Lattice gas on the bcc lattice, with a hard core, V₅ and V₆

The infinite bcc lattice consists of the integer points (x, y, z) with all three coordinates even or all odd, with metric R² = x² + y² + z². Each site has an occupation n = 0 or 1, and H = Σ V nᵢnⱼ, counting each pair once, with couplings labelled by symmetry class. No two particles may form a pair of class 1, 2, 3 or 4.

class | R² | example | pairs per site
1 | 3 | (0,0,0) to (1,1,1) | 4
2 | 4 | (0,0,0) to (2,0,0) | 3
3 | 8 | (0,0,0) to (2,2,0) | 6
4 | 11 | (0,0,0) to (3,1,1) | 12
5 | 12 | (0,0,0) to (2,2,2) | 4
6 | 16 | (0,0,0) to (4,0,0) | 3

Bound the least energy per site E₀ at each density θ from 0 to close packing, for (V₅, V₆) = (1, 1), (4, −1) and (10, −1).

With spatial averages θ = ⟨n⟩ and P = ⟨nᵢnⱼ⟩, the energy per site is E = 4V₅P₅ + 3V₆P₆. An inequality that holds in every state of a small cluster can be averaged over all the cluster's symmetry images. That makes it a linear constraint on these moments in any configuration, periodic or not. Below, a, b, c, … are the values on a cluster's sites, in order, and brackets give the classes of their pairs. Coexisting domains of two structures attain the chord between their points (θ, E). Kanamori's method proves a chord to be E₀ by writing E minus the chord as a sum of nonnegative terms.

For (1, 1), E = 4P₅ + 3P₆. A search of periodic cells suggests these structures, with moments (θ, P₅, P₆):
I: the empty lattice; (0, 0, 0); E = 0
II: particles only where 6x + 5y + 3z ≡ 0 mod 15 (15-site cell, space group I4/m); (1/15, 0, 0); E = 0
III: particles only at (0,0,0), with periods (2,2,2), (2,−2,2), (−2,2,2) (8-site cell, space group Im-3m); (1/8, 1/8, 1/8); E = 7/8

Chord I–II is exact, as E = 4P₅ + 3P₆ ≥ 0.
On the 15-site cluster a (1,1,−1), b (0,0,0), c (2,0,0), d (0,2,0), e (2,2,0), f (1,−1,1), g (−1,1,1), k (1,1,1), l (3,1,1), m (1,3,1), o (0,0,2), p (2,0,2), r (0,2,2), s (2,2,2), t (1,1,3) [98 pairs excluded; bs, cr, dp, eo in class 5; at, fm, gl in 6], the integer N = a+b+c+d+e+f+g+k+l+m+o+p+r+s+t has ⟨N⟩ = 15θ and ⟨N²⟩ = 15θ + 8P₅ + 6P₆, so (N−1)(N−2) ≥ 0 gives L₁ = 1 − 15θ + 4P₅ + 3P₆ ≥ 0.
Chord II–III is exact, as E − (15θ − 1) = L₁ ≥ 0.
On (0,0,0), (2,2,2) [in class 5], L₂ = ⟨a(1−b)⟩ = θ − P₅ ≥ 0.
On (0,0,0), (4,0,0) [in class 6], L₃ = ⟨b(1−a)⟩ = θ − P₆ ≥ 0.
Also 1/8 − θ = (1/8)L₁ + (1/2)L₂ + (3/8)L₃, so III is close-packed.

So at chemical potential μ the ground state has θ = 1/15 for 0 < μ < 15. A linear program at fixed θ also bounds E₀, starting from the range that the one-site moment leaves each term alone (Fréchet's inequalities). The table gives its bound at the θ of II and III as larger clusters are admitted, and the worst gap there, relative to |E| = 7/8 of III.

θ | 1/15 | 1/8 | gap
each term alone (Fréchet) | 0 | 0 | 100%
plus L on ≤ 15 sites | 0 | 7/8 | 0

For (4, −1), E = 16P₅ − 3P₆. The candidates are:
I: θ = 0, E = 0
IV: particles only at (0,0,0), with periods (4,0,0), (0,4,0), (0,0,4) (16-site cell, space group Pm-3m); (1/16, 0, 1/16); E = −3/16
III: θ = 1/8, E = 13/8

Chord I–IV is exact, as E + 3θ = 3L₃ + 16P₅ ≥ 0.
On the 21-site cluster a (0,0,−2), b (1,−1,−1), c (−1,1,−1), d (1,1,−1), e (0,−2,0), f (−2,0,0), g (0,0,0), k (2,0,0), l (0,2,0), m (2,2,0), o (−1,−1,1), p (1,−1,1), r (−1,1,1), s (1,1,1), t (3,1,1), u (1,3,1), v (0,0,2), w (2,0,2), β (0,2,2), γ (2,2,2), ζ (1,1,3), add these lines, whose means follow the arrows:
  −(b + c + d + g + k + l + m + o + p + r + s + v + w + β + γ) → −15θ
  br + cp + do + gγ + kβ + lw + mv → 7P₅
  bβ + bγ + cw + cγ + mo + oγ − (at + au + et + eζ + fu + fζ) → 0, in a further class 7, with R² = 19
Over 77 allowed states the least sum is −1, so L₄ = 1 − 15θ + 7P₅ ≥ 0.
On a (0,0,−2), b (2,0,−2), c (0,2,−2), d (2,2,−2), e (−1,−1,−1), f (1,−1,−1), g (−1,1,−1), k (1,1,−1), l (3,1,−1), m (1,3,−1), o (0,−2,0), p (−2,0,0), r (0,0,0), s (2,0,0), t (0,2,0), u (2,2,0), v (−1,−1,1), w (1,−1,1), β (−1,1,1), γ (1,1,1), ζ (3,1,1), η (1,3,1), κ (0,0,2), ξ (2,0,2), π (0,2,2), ρ (2,2,2), add:
  −(a + κ) − 2(e + f + g + k + o + p + r + s + t + u + v + w + β + γ) → −30θ
  2(eγ + fβ + gw + kv) + au + bo + bt + cp + cs + dr + oξ + pπ + rρ + sπ + tξ + uκ → 20P₅
  2(ot + ps) − 2(bξ + cπ + dρ) → −2P₆
  2(de + eu + uv + vρ) − (aζ + aη + bη + cζ + lκ + lπ + mκ + mξ) → 0, in class 7
  2(ou + pu) + bp + co + el + em + oπ + pξ + vζ + vη − (aξ + aπ + bκ + cκ) − 2(bρ + cρ + dξ + dπ) → 0, in a further class 8, with R² = 20
  do + dp + oρ + pρ − 2(bπ + cξ) → 0, in a further class 9, with R² = 24
Over 191 allowed states the least sum is −2, so L₅ = 1 − 15θ + 10P₅ − P₆ ≥ 0.
On a cluster of 26 sites, optimized weights (not listed), checked on all 191 allowed states, give L₆ = 7 − 101θ + 56P₅ − 11P₆ ≥ 0.
Chord IV–III is not proved: E − (29θ − 363/181) = (16/181)L₄ + (4/181)L₅ + (49/181)L₆ ≥ 0 falls 1/181 short, at moments (13/181, 2/181, 6/181) for which no structure was found.

For (10, −1), E = 40P₅ − 3P₆. The candidates are:
I: θ = 0, E = 0
IV: θ = 1/16, E = −3/16
II: θ = 1/15, E = 0
III: θ = 1/8, E = 37/8

Chord I–IV is exact, as E + 3θ = 3L₃ + 40P₅ ≥ 0.
Chord IV–II is exact, as E − (45θ − 3) = 3L₅ + 10P₅ ≥ 0.
Chord II–III is not proved: E − ((555/7)θ − 6781/1267) = (4240/1267)L₄ + (48/181)L₅ + (45/181)L₆ ≥ 0 falls 12/181 short, at moments (13/181, 2/181, 6/181) for which no structure was found.
So θ = 1/16 for −3 < μ < 45. This leaves out the structures next to an unproved chord.

The searches whose results were kept took 0.5 s, with candidate clusters and inequalities already listed.